Local energies of the spin-(½, 3/2) Ising comb with a field along x

Each cell n ∈ ℤ has spins aₙ and bₙ of lengths ½ and 3/2 (ħ = 1), and

H = Σₙ [−aᶻₙaᶻₙ₊₁ + aᶻₙbᶻₙ − aˣₙ − bˣₙ].

Bound the ground-state energy per cell, e, by Barta's inequality with Jastrow functions.

Bounds are rounded outwards (lower ones down, upper ones and ⟨H⟩ up), but a fraction's decimal after ≈ is rounded to the nearest. Gaps come from the printed bounds.

No off-diagonal element in the z basis is positive. The ground state is then nonnegative, so for any ψ > 0, e is an average of the local energy Hψ/ψ per cell over configurations, and at least its minimum. For spins of length s and z component m, put ψ = φ Π √binomial(2s, s + m). A step from m to m ± 1 then contributes s ∓ m in place of a square root. A pattern lists the sites in the order a₁, b₁, a₂, … and repeats. Single and double arrows are m = ±½ and ±3/2.

For φ = 1 the local energy is −1.5 on ↑⇑, −2 on ↑↑, −2.5 on ↑↓, −3 on ↑⇓ and −2.75 on ↑↓↑⇓, and a search of all patterns finds nothing lower than −3.

For φ = Πₙ u^((bᶻₙ)²), lowering aᶻₙ multiplies φ by 1; lowering bᶻₙ, by u^(−2bᶻₙ + 1) (with the values before the move).

pattern | local energy | at u = 8/7
↑⇑ | −1.5u⁻² | −1.1484
↑↑ | −1.5 − 0.5u² | −2.1531
↑↓ | −2 − 0.5u² | −2.6531
↑⇓ | −1.5 − 1.5u⁻² | −2.6484
↑↓↑⇓ | −1.75 − 0.75u⁻² − 0.25u² | −2.6507

Each piece of the local energy depends on at most three consecutive spins, so a configuration is a path through overlapping words, and the lowest is a cycle. The table shows a few, including the lowest from a search of them all, the pattern ↑↓, so e ≥ −130/49 ≈ −2.6531.

For φ = Πₙ u^(2 aᶻₙbᶻₙ) v^((bᶻₙ)²) w^(2 bᶻₙaᶻₙ₊₁), lowering aᶻₙ multiplies φ by u^(−2bᶻₙ) w^(−2bᶻₙ₋₁); lowering bᶻₙ, by u^(−2aᶻₙ) v^(−2bᶻₙ + 1) w^(−2aᶻₙ₊₁).

pattern | local energy | at u = 19/22, v = 25/24, w = 19/21
↑⇑ | 0.5 − 0.5u⁻³w⁻³ − 1.5u⁻¹v⁻²w⁻¹ | −2.3172
↑↑ | −1.5u⁻¹w⁻¹ − 0.5uv²w | −2.3436
↑↓ | −0.5 − 0.5u⁻¹v²w⁻¹ − 1.5uw | −2.366402
↑⇓ | −1 − 1.5uv⁻²w − 0.5u³w³ | −2.3187
↑↑↑↓ | −0.25 − 0.5(u⁻¹w⁻¹ + uw) − 0.25(u⁻¹w + u⁻¹v²w⁻¹ + uw⁻¹ + uv²w) | −2.3402

With words of three spins, the search finds no cycle below the pattern ↑↓, so e ≥ −2.3665.

A matrix-product state of bond dimension 16 gives e ≤ −2.134. Each row below optimizes one factor for every product of z components of its type and of even degree. Distances count places in the order above. The factors printed above were simplified, so a row of the same type can do better. A gap is the distance to −2.134 as a fraction of |e| ≈ 2.134.

products | factors | e ≥ | gap | some lowest patterns | ⟨H⟩ in ψ | time
one site | 1 | −2.652 | 24% | ↓⇑, ↓↑ | −1.970 | 0.01 s
pairs, distance ≤ 1 | 3 | −2.351 | 10% | ↑↓, ↓⇑, ↓↑ | −2.075 | 0.01 s
pairs, distance ≤ 2 | 5 | −2.205 | 3.3% | ↑↓, ↓↑, ↑⇑↓⇓ | −2.1298 | 0.02 s
pairs, distance ≤ 3 | 7 | −2.194 | 2.8% | ↑↓, ↓↑, ↑⇑↓⇓ | −2.1307 | 0.06 s
pairs, distance ≤ 4 | 9 | −2.182 | 2.2% | ↑↓, ↓↑, ↑⇓↑⇓↓⇑ | not computed | 0.3 s
degree ≤ 4, distance ≤ 2 | 13 | −2.182 | 2.2% | ↑↓, ↑⇓, ↓↑ | −2.1302 | 0.2 s
degree ≤ 4, distance ≤ 3 | 25 | −2.166 | 1.5% | ↑⇑, ↑↓, ↑⇓ | −2.1328 | 3 s

So local energies and that state give −2.166 ≤ e ≤ −2.134. The lower bound comes from the optimized factors of the row “degree ≤ 4, distance ≤ 3”, by a separate certificate that is not printed. For comparison, locally translation-invariant density matrices on five spins give e ≥ −2.145 (0.2 s), a gap of 0.011, which is 2.9 times narrower than the 0.032 of local energies. Altogether, with those density matrices, −2.145 ≤ e ≤ −2.134.